The head of the 2 ← 0 band of ⁷¹Ga¹⁶O⁻

For the ¹Σ⁺ state of ⁷¹Ga¹⁶O⁻, let ρ = r/(1.726 Å) > 0 be the scaled bond length and z = 1 − 1/ρ. At rotational quantum number J, in cm⁻¹,

H_J = 0.4335(−d²/dρ² + J(J + 1)/ρ²) + V, V = 361500z² − 413000z³ − 270000z⁴ − 249000z⁵ + 9300000z⁶.

The constant B = 0.4335 belongs to the reduced mass 13.052 u. V was fitted to CCSD(T)/def2-TZVPPD energies from 1.52 to 2.05 Å (rms error 3 cm⁻¹ about its unrounded minimum) and made to keep a single well outside that range; the rounded numbers define H_J.

Its eigenvalues are E(v, J), v = 0, 1, …. The R branch has lines R(J) = E(2, J + 1) − E(0, J). Find a J at which they stop rising and turn back, and prove it. All claims are about this model, not about experiment.

Bounds, including derived ones, are rounded outwards (lower ones down, upper ones up). Widths come from the rounded bounds, not all of which are printed.

An uncertified grid solution has rotational constants B₀ = 0.431970 and B₂ = 0.425825. With m = J + 1 the lines are then near 1557.90 + 0.857795m − 0.006145m², highest at J ≈ 68.8. The centrifugal term −4Dm³, with D = 0.4335²/361500 = 5.20×10⁻⁷, moves this to 66.48, and the grid's own lines peak at J = 66. A proof needs opposite signs for

R(66) − R(65) = E(2, 67) − E(2, 66) − E(0, 66) + E(0, 65),
R(67) − R(66) = E(2, 68) − E(2, 67) − E(0, 67) + E(0, 66).

Upper bounds alone decide neither. Sharp lower bounds up to v = 2 need a rough one on v = 3. Sturm's theorem gives V ≥ 273000z² on z < 1. This Kratzer potential has the exact levels 273000·(1 − g/n²), with g = 273000/0.4335 = 629757.785 and n = v + ½ + √(g + (J + ½)²). Hence E(3, 65) ≥ 4215.3 (n = 799.771333), E(3, 66) ≥ 4271 (n = 799.854215), E(3, 67) ≥ 4327.5 (n = 799.938344) and E(3, 68) ≥ 4384.8 (n = 800.023719).

At J = 67, the 3 functions ρ^(900.5 + k) exp(−890ρ), k = 0, 1, 2, have Ritz values θ = 2352.099, 3121.494, 3882.604, rounded up. The residuals (H − θᵢ)φᵢ of the Ritz vectors have the Gram matrix

G ≈ [170.97, −39.759, 24.528; −39.759, 704.84, −156.06; 24.528, −156.06, 1698.7].

The distances to 4327.5 are d = 1975.4, 1206.0, 444.90. Lehmann's lower bounds are the eigenvalues of the matrix form of Temple's formula,

θᵢδᵢⱼ − Gᵢⱼ/√(dᵢdⱼ) ≈ [2352.012, 0.026, −0.026; 0.026, 3120.909, 0.213; −0.026, 0.213, 3878.786],

namely E(0, 67) ≥ 2352.012, E(1, 67) ≥ 3120.908 and E(2, 67) ≥ 3878.785.

The table's first two rows take their upper bounds from ρ^900.5 to ρ^902.5, times exp(−890ρ), and each later row adds one power at either end. Widths of enclosures are relative to 2B = 0.867, the spacing of lines near the band's origin. Bounds that are not printed are kept to 7 decimals. Lehmann's times leave out optimizing the Kratzer potential and the exponents.

lower bounds | width of E(0, 67) | width of E(2, 67) | R(66) − R(65) | R(67) − R(66) | time
Kratzer | 5900% | 26300% | [−280, 280] | [−279, 280] | 300 ms
Lehmann, 3 functions | 10% | 440% | [−4.0, 4.0] | [−4.0, 4.0] | 20 ms
Lehmann, 5 functions | 0.0074% | 434% | [−3.8, 3.8] | [−3.8, 3.8] | 30 ms
Lehmann, 7 functions | 0.00020% | 0.61% | [0.003, 0.015] | [−0.010, 0.001] | 30 ms
Lehmann, 9 functions | 1.2×10⁻⁵% | 0.016% | [0.00857, 0.00884] | [−0.00478, −0.00446] | 40 ms
Lehmann, 11 functions | 1.2×10⁻⁵% | 0.00045% | [0.0087067, 0.0087146] | [−0.0046139, −0.0046058] | 50 ms

Both signs are first decided with 9 functions. The last row gives

J | E(0, J) | E(2, J + 1) | R(J)
65 | [2238.3499860, 2238.3499861] | [3825.4268504, 3825.4268542] | [1587.0768643, 1587.0768682]
66 | [2294.7702937, 2294.7702938] | [3881.8558687, 3881.8558726] | [1587.0855749, 1587.0855789]
67 | [2352.0268367, 2352.0268368] | [3939.1078018, 3939.1078058] | [1587.0809650, 1587.0809691]

So the R branch of ⁷¹Ga¹⁶O⁻ turns back at J = 66, about 29.2 cm⁻¹ above the band's origin. The rigid estimate 68.8 is 3 lines too late, and the corrected one, 66.48, names the right line.

Gaps and ratios use the printed bounds unless stated. Intermediate decimals and uncertified values are each rounded from full precision, but the formula for the lines and both estimates of J use the printed constants.